Certified correlations of the spin-½ Heisenberg chain of linked triangles

Each cell n ∈ ℤ has spins aₙ, bₙ and cₙ of length ½ (ħ = 1), and

H = Σₙ [aₙ·bₙ + bₙ·cₙ + aₙ·cₙ + cₙ·aₙ₊₁].

Bound the mean of O = aₙ·cₙ, averaged over n, in every ground state, and then other correlations.

Bounds, including those on probabilities, are rounded outwards (lower ones down, upper ones up). Widths and probabilities come from the printed bounds.

The spectrum of O runs from −0.75 to 0.25. A matrix-product state of bond dimension χ = 48 has energy at most U = −1.2105 per cell. A ground state of H is a trial state for H + tΣₙO, so if that operator's energy is at least L(t), then t⟨O⟩ ≥ L(t) − U.

For t = 0.5, that operator is the sum of the translates of

K = 0.4 a₁·b₁ + 0.6 a₂·b₂ + 0.6 b₁·c₁ + 0.4 b₂·c₂ + 0.75 a₁·c₁ + 0.75 a₂·c₂ + c₁·a₂.

The sectors of K begin at −1.375 for total spin 0, −1.315 for 1, −0.706 for 2 and 1.125 for 3. So ⟨O⟩ ≥ (−1.375 + 1.2105)/0.5 ≥ −0.329.

For t = −1, take

K = 0.5 a₁·b₁ + 0.5 a₂·b₂ + b₁·c₁ + c₁·a₂.

The sectors of K begin at −(2 + √13)/4 ≈ −1.4014 for total spin ½, −0.862 for 3/2 and 0.75 for 5/2. So ⟨O⟩ ≤ (−1.402 + 1.2105)/(−1) ≤ 0.192.

Averaged over translations, any state's density matrix on the consecutive sites a₁, b₁, c₁, a₂, b₂, c₂, a₃, b₃, c₃, a₄, b₄ (written a₁…b₄) has equal marginals on its first and last eight spins. Minimizing the energy over all such matrices, at round values of t picked with hindsight from the optimization below, gives:

t | L(t) | ⟨O⟩
−0.5 | −1.264 | ≤ 0.107
−0.2 | −1.2305 | ≤ 0.100
−0.1 | −1.2238 | ≤ 0.133
0.1 | −1.2200 | ≥ −0.095
0.2 | −1.2245 | ≥ −0.070
0.5 | −1.284 | ≥ −0.147

With t optimized for each side, and shown rounded, the interval closes as follows. Each row rests on separate certificates, which are not printed. At infinite t, H drops out, which leaves a bound on O alone, such as an end of its spectrum. Widths are fractions of the operator's spectral range.

best cluster tried of each length, by L(0) | L(0) | best t (lower, upper) | ⟨O⟩ | width | time
a₁…a₂ | −1.50001 | 1.11, −∞ | −0.538 to 0.25 | 79% | 0.2 s
a₁…b₂ | −1.267 | 0.68, −0.74 | −0.500 to 0.189 | 69% | 0.05 s
a₁…c₂ | −1.267 | 0.367, −0.74 | −0.316 to 0.189 | 51% | 0.07 s
a₁…a₃ | −1.238 | 0.253, −0.53 | −0.155 to 0.148 | 30% | 0.1 s
a₁…b₃ | −1.230 | 0.236, −0.37 | −0.133 to 0.132 | 27% | 0.2 s
b₁…a₄ | −1.225 | 0.213, −0.31 | −0.113 to 0.112 | 23% | 0.3 s
a₁…a₄ | −1.222 | 0.211, −0.30 | −0.076 to 0.109 | 19% | 0.7 s
a₁…b₄ | −1.22001 | 0.195, −0.27 | −0.070 to 0.097 | 17% | 3 s

Without any U, a₁…b₄ allows −0.75 to 0.25; with U = −0.62499 (χ = 1), −0.75 to 0.25; with U = −1.15 (χ = 2), −0.259 to 0.197; with U = −1.2022 (χ = 4), −0.107 to 0.122.

The same method bounds other means. The last two columns, from the density matrix that gives L(0) and from the trial state, are uncertified.

operator | spectral range | proved on a₁…b₄ | width | at L(0) | trial state
aₙ·bₙ | 1 | −0.419 to −0.283 | 14% | −0.350 | −0.344
aₙ·cₙ | 1 | −0.070 to 0.097 | 17% | 0.020 | 0.013
cₙ·aₙ₊₁ | 1 | −0.588 to −0.490 | 9.8% | −0.540 | −0.536
bₙ·aₙ₊₁ | 1 | 0.086 to 0.203 | 12% | 0.152 | 0.146
aₙ·aₙ₊₁ | 1 | −0.094 to 0.057 | 15% | −0.015 | −0.008
bₙ·bₙ₊₁ | 1 | −0.305 to −0.148 | 16% | −0.234 | −0.197
aₙ·bₙ₊₁ | 1 | 0.001 to 0.126 | 13% | 0.076 | 0.053
cₙ·aₙ₊₂ | 1 | −0.059 to 0.067 | 13% | 0.006 | −0.001
aₙ·cₙ₊₁ | 1 | −0.139 to 0.021 | 16% | −0.056 | −0.025

These averages over n have consequences. The spins aₙ and bₙ are entangled for at least some n, as −0.283 < −0.25, the limit for separable states, and form a singlet with mean probability 53.3 to 66.9%. The spins cₙ and aₙ₊₁ are entangled for at least some n, as −0.49 < −0.25, and form a singlet with mean probability 74.0 to 83.8%. The signs of ⟨aₙ·cₙ⟩, ⟨aₙ·aₙ₊₁⟩, ⟨cₙ·aₙ₊₂⟩ and ⟨aₙ·cₙ₊₁⟩ stay open.